Weighted clusters for the spin-1/2 XXZ model on the simplex-decorated square lattice, J = (1, 1, 1), Δ = 1.5

Spins 1/2 sit on the infinite square lattice with every site replaced by a fully connected group of sites, one for each of its bonds. Its 2D cell has four sites (A1 to A4), and A2(0,−1) is A2 shifted by (0,−1) cells. Each cell's eight bonds form three symmetry classes:
class 1, J₁ = 1: A1–A3, A1–A4, A2–A3, A2–A4 (making squares)
class 2, J₂ = 1: A1–A2, A3–A4 (making dimers)
class 3, J₃ = 1: A1–A2(0,−1), A3–A4(1,0) (making dimers)
H = Σ J (SˣᵢSˣⱼ + SʸᵢSʸⱼ + Δ SᶻᵢSᶻⱼ) counts each bond once, with Δ = 1.5 and ħ = 1. Bound the ground-state energy per site, e.

Bounds are rounded outwards (lower ones down, upper ones up). Unless stated otherwise, gaps and percentages come from the printed numbers.

Let t₁, t₂, t₃ be the means of ⟨SˣSˣ + SʸSʸ⟩ over each class and z₁, z₂, z₃ those of ⟨SᶻSᶻ⟩ over each class. Then e = t₁ + 0.5 t₂ + 0.5 t₃ + 1.5 z₁ + 0.75 z₂ + 0.75 z₃. One bond splits by its total Sᶻ, with levels −0.875, 0.125, 0.375. Term by term, e ≥ −2 × 0.875 = −1.7500.

Any state bounds e from above. These repeat a unit along the given cell vectors, perhaps with commuting or disjoint gates on top, so that interval arithmetic can evaluate them on the infinite lattice.
optimized unit | repeated by | e ≤
four unentangled spins | (1,0) (0,1) | −0.375 + 10⁻⁶
four spins with 8 commuting gates exp(−iθSᶻSᶻ), one a bond, in local axes | (1,0) (0,1) | −0.5164
one 16-site cluster | (2,0) (0,2) | −0.5064
one 16-site cluster joined by four 4-site gates | (2,0) (1,−2) | −0.5390

For Anderson's cluster bound, spread one cell's total couplings, 4 for t₁, 2 for t₂, 2 for t₃, 6 for z₁, 3 for z₂ and 3 for z₃, over the matching terms in a cluster, to make an operator W. Averaged over its symmetry copies, ⟨W⟩ = 4e in the ground state, so e ≥ λ/4 for its lowest eigenvalue λ. The weights can be tuned, and other terms added with weights that cancel over equivalent places, since neither changes that average. These are six of 50 clusters tried with tuned weights, each the best trade-off of bound and simplicity in its size range, except V, picked as a weaker contrast:
I, a class-2 bond with its four neighbours: A1, A2, A3, A4, A1(0,1), A2(0,−1)
II, a tetrahedron with its four neighbours: A1, A2, A3, A4, A1(0,1), A2(0,−1), A3(−1,0), A4(1,0)
III, A1 with its four neighbours and five further sites: A1, A2(0,−1), A2, A1(0,−1), A3, A4, A3(0,−1), A4(0,−1), A3(−1,0), A4(1,0)
IV, A1 with its four neighbours and seven further sites: A1, A2(0,−1), A2, A1(0,−1), A1(0,1), A3, A4, A2(0,−2), A3(0,−1), A4(0,−1), A3(−1,0), A4(1,0)
V, a tetrahedron with its four neighbours and four further sites: A1, A2, A3, A4, A1(0,1), A2(0,−1), A3(−1,0), A4(1,0), A1(0,−1), A2(0,1), A3(1,0), A4(−1,0)
VI, a class-2 bond with its four neighbours and eight further sites: A1, A2, A3, A4, A1(0,1), A2(0,−1), A3(−1,0), A4(1,0), A1(0,−1), A2(0,1), A3(0,1), A3(0,−1), A4(0,1), A4(0,−1)

The table has certified lower bounds on e, with the number of free weights in brackets. The gap is from a row's best bound to the best trial state's energy, relative to that energy's magnitude, 0.5390.
cluster | sites | bonds by class | equal weights | tuned weights | added pair terms | added four-site terms | gap | seconds
I | 6 | 4+2+2 | −0.6922 | −0.6275 (2) | none free | −0.6275 (3) | 16% | 0.2
II | 8 | 4+2+4 | −0.6275 | none free | none free | none free | 16% | 0.1
III | 10 | 8+4+3 | −0.6717 | −0.6046 (14) | −0.6039 (26) | not run | 12% | 0.7
IV | 12 | 8+4+5 | −0.6446 | −0.5981 (18) | −0.5913 (48) | not run | 9.7% | 6
V | 12 | 4+6+4 | −0.8796 | −0.6243 (2) | −0.6242 (4) | not run | 16% | 0.8
VI | 14 | 12+6+4 | −0.6614 | −0.5886 (12) | −0.5865 (24) | not run | 8.8% | 9
On VI, tuned weights close 59% of the gap from −0.6614 and added pair terms 1.7%. The 10 sites of III beat the 12 of V by 0.0203.

Number the sites of VI from 1 to 14. Each row's terms share its weight evenly.
for | terms | equal weight | mean in a ground state of that W | tuned weight
t₁ | 1–3, 1–4, 2–3, 2–4 | 4/3 | −0.033 | 2.402
t₁ | 5–11, 5–13, 6–12, 6–14 | 4/3 | −0.131 | 1.29
t₁ | 9–12, 9–14, 10–11, 10–13 | 4/3 | −0.222 | 0.308
t₂ | 1–2 | 1/3 | −0.207 | 0.823
t₂ | 3–4 | 1/3 | −0.069 | 0.36
t₂ | 5–10, 6–9 | 2/3 | −0.033 | 0.672
t₂ | 11–13, 12–14 | 2/3 | −0.056 | 0.145
t₃ | 1–6, 2–5 | 1 | −0.312 | 1.649
t₃ | 3–8, 4–7 | 1 | −0.473 | 0.351
z₁ | 1–3, 1–4, 2–3, 2–4 | 2 | −0.018 | 3.72
z₁ | 5–11, 5–13, 6–12, 6–14 | 2 | −0.079 | 1.693
z₁ | 9–12, 9–14, 10–11, 10–13 | 2 | −0.111 | 0.587
z₂ | 1–2 | 0.5 | −0.134 | 1.156
z₂ | 3–4 | 0.5 | −0.052 | 0.694
z₂ | 5–10, 6–9 | 1 | −0.020 | 0.874
z₂ | 11–13, 12–14 | 1 | −0.028 | 0.276
z₃ | 1–6, 2–5 | 1.5 | −0.184 | 2.62
z₃ | 3–8, 4–7 | 1.5 | −0.241 | 0.38
Equal weights let t₁ be −0.222 on 9–12 but −0.033 on the equivalent 1–3. Tuning gives these two terms the weights 0.077 and 0.60, and both means become −0.087 in a mixture of the tuned W's lowest states. For total Sᶻ = 0, 1, 2, 3, 4, W's lowest levels are −2.3546, −2.3543, −2.3500, −2.3469, −1.9277, and no other sector goes below the least of them. With these rounded weights, interval Cholesky factorization proves W ≥ −2.3546, so e ≥ −0.5887. The table's −0.5886 comes from a separate certificate, with the weights tuned to seven decimals.

That optimum still tells apart operators that the lattice makes equivalent. Added terms equalize the sets (a), (b) and (c) in turn, each the best of up to four tried, using four of the twelve further free weights.
set | added terms | mean just before its turn | weight
(a) | SˣSˣ + SʸSʸ on 5–6 | −0.059 | 0.165
(a) | SˣSˣ + SʸSʸ on 7–8 | −0.118 | −0.165
(b) | Sᶻ₅Sᶻ₆ | −0.049 | 0.151
(b) | Sᶻ₇Sᶻ₈ | −0.101 | −0.151
(c) | SˣSˣ + SʸSʸ on 1–5, 2–6 | 0.049 | 0.174
(c) | SˣSˣ + SʸSʸ on 1–9, 2–10 | 0.042 | −0.074
(c) | SˣSˣ + SʸSʸ on 3–7, 4–8 | 0.043 | −0.1
The 18 earlier weights are now 2.342, 1.348, 0.31, 0.741, 0.48, 0.622, 0.157, 1.557, 0.443, 3.693, 1.743, 0.564, 0.923, 0.923, 0.853, 0.301, 2.498, 0.502. With this rounding, W ≥ −2.3475, so e ≥ −0.5869, a gain of 0.0018. With unrounded weights, the three steps bring 31%, 62% and 7% of the gain. The table's −0.5865 comes from a separate certificate, with all 24 free weights tuned to seven decimals.

The best lower bound is the table's entry for VI with added pair terms, whose certificate isn't printed. So −0.5865 ≤ e ≤ −0.5390, which is 0.1640 to 0.2115 below the unentangled state's −0.375. Diagonalizing 16 sites with periods (2,0) (0,2) gives an uncertified −0.5986, which the lower bound rules out for the infinite lattice.
uncertified mean | optimum of cluster VI | best trial state | difference × coefficient in e
t₁ | −0.1021 | −0.0579 | 0.0442
t₂ | −0.0747 | −0.1399 | −0.0326
t₃ | −0.3476 | −0.2694 | 0.0391
z₁ | −0.0608 | −0.0154 | 0.0681
z₂ | −0.0460 | −0.1417 | −0.0718
z₃ | −0.1968 | −0.1962 | 0.0005
The last column adds up to 0.0475, which is cluster VI's gap.

Retuning cluster IV, without added terms, at other values of Δ gives these bounds, beside some of its uncertified means:
Δ | e ≥ | z₁ | z₂ | z₃
0 | −0.3597 | −0.03 | −0.03 | −0.15
0.5 | −0.4290 | −0.05 | −0.05 | −0.16
1 | −0.5093 | −0.05 | −0.05 | −0.18
2 | −0.6935 | −0.06 | −0.06 | −0.20
2.5 | −0.7944 | −0.07 | −0.07 | −0.21
3.5 | −1.0082 | −0.07 | −0.07 | −0.22
Used as a trial state at another Δ, the original ground state has energy e + (z₁ + 0.5 z₂ + 0.5 z₃)(Δ − 1.5), which can't be below that row's bound. Since e ≤ −0.5390, Δ = 3.5 gives z₁ + 0.5 z₂ + 0.5 z₃ ≥ (−1.0082 + 0.5390)/2 ≥ −0.235 and Δ = 0 gives z₁ + 0.5 z₂ + 0.5 z₃ ≤ (−0.3597 + 0.5390)/(−1.5) ≤ −0.119.